Is there a gap in a four-state chain with the moves 03 ↔ 21 and 11 ↔ 22?

Each site of an infinite chain has the states |0⟩, |1⟩, |2⟩, |3⟩, and H = Σhᵢ, where hᵢ acts on 2 consecutive sites as P₁ + P₂ + P₃, with orthogonal projectors on
P₁: 2|03⟩ + 3|21⟩
P₂: |11⟩ − |22⟩
P₃: the span of |12⟩, |32⟩
Bound Δ, the infimum of the positive spectrum over all finite defects and domain walls between zero-energy states.

All bounds are rounded outwards (lower ones down, upper ones up). The percentage width comes from the printed bounds.

The moves conserve the count N(1) + N(2) + 2N(3). Up to period 3, the repeating patterns on which no term acts are 0, 3, 01, 02, 13, 001, 002, 013, 023 and 133.

Upper bounds. H maps a finite defect in such patterns only to other shapes and positions of it, and any positive level among these is at least Δ. A search of thousands of defects for low levels gave these examples:
- …000 333… and …000 21 333… form a closed class, which stays in place. On it 13H = [[4,6], [6,9]]. Here there is 1 zero mode, and the next level is 1.
- …333 0 333… and …333 21 333… form a closed class, which stays in place. On it 13H = [[4,6], [6,22]]. Here the lowest level is (13 − 3√13)/13 ≤ 0.1680.
- …000 31 000…, …000 211 000…, …000 222 000… and …000 112 000… form a closed class, which stays in place. On it 26H = [[8,12,0,0], [12,31,−13,0], [0,−13,26,−13], [0,0,−13,39]]. Here the lowest level is at most 0.0487461, a root of 52x⁴ − 208x³ + 255x² − 94x + 4.

On 3 sites, h₁+h₂ splits the strings on which it acts into connected classes:
003 021 (and 5 more with this spectrum): [[4,6], [6,9]]/13, eigenvalues 0, 1
012 (and 8 more with this spectrum): 1
031 112 211 222 (and 1 more with this spectrum): [[8,0,12,0], [0,39,0,−13], [12,0,31,−13], [0,−13,−13,26]]/26, characteristic polynomial 52x⁴ − 208x³ + 255x² − 94x + 4, eigenvalues 0.0487, 0.563, 1.44, 1.95
032 212: [[17,6], [6,22]]/13, eigenvalues 1, 2
103 121 (and 1 more with this spectrum): [[4,6], [6,22]]/13, characteristic polynomial 13x² − 26x + 4, eigenvalues (13 − 3√13)/13, (13 + 3√13)/13
311 322: [[1,−1], [−1,3]]/2, characteristic polynomial 2x² − 4x + 1, eigenvalues (2 − √2)/2, (2 + √2)/2

Lower bounds. Let εₘ be the least nonzero level of m consecutive terms with open ends. Terms more than 1 apart commute, so their products are ≥ 0, and ‖h‖ ≤ 1. Squaring the block and adding its translates, as Knabe did, then gives Δ ≥ (mεₘ − 1)/(m − 1), which no length below makes positive. More flexibly, a semidefinite program makes Σᵢⱼhᵢhⱼ/(m − |i − j|) − γΣhᵢ/m + Y⊗1 − 1⊗Y ≥ 0 on the block, where Y acts on the excited states of m − 1 terms, within each class of strings that they connect. Over all translates Y cancels and only distant products are missing, so H² ≥ γH and Δ ≥ γ.
m | largest matrix | εₘ ≥ | in the class of | unknowns in Y | γ | seconds
2 | 4 | 0.0487 | 031 | 4 | fails (≈ −0.90) | 0.03
3 | 9 | 0.0487 | 0031 | 47 | 0.0487460 | 0.3
4 | 19 | 0.0487 | 00031 | – | not run | 0.08
5 | 44 | 0.0487 | 000031 | – | not run | 0.3

What mattered at m = 3. Each version of that inequality is limited by a worst block state (uncertified), whose products at distance 0, 1, … add up to about the best γ, in units of its energy. With Y = 0 it has 33, 50, 17% of its energy on successive terms (averaged over degenerate states), whereas Y forces equal shares.
version | % of its energy in the leading parts of h | products by distance | γ
Y = 0 | P₂: 67, P₃: 22, P₁: 11 | 1.000, −1.427, ≈0 | none
no products beyond distance 1 | P₂: 36, P₁: 35, P₃: 29 | 1.000, −1.162 | none
full | P₂: 67, P₃: 22, P₁: 11 | 1.0000, −0.9513, ≈0 | 0.0487460

So 0.0487460 ≤ Δ ≤ 0.0487461, a width of under 0.001% of the upper bound.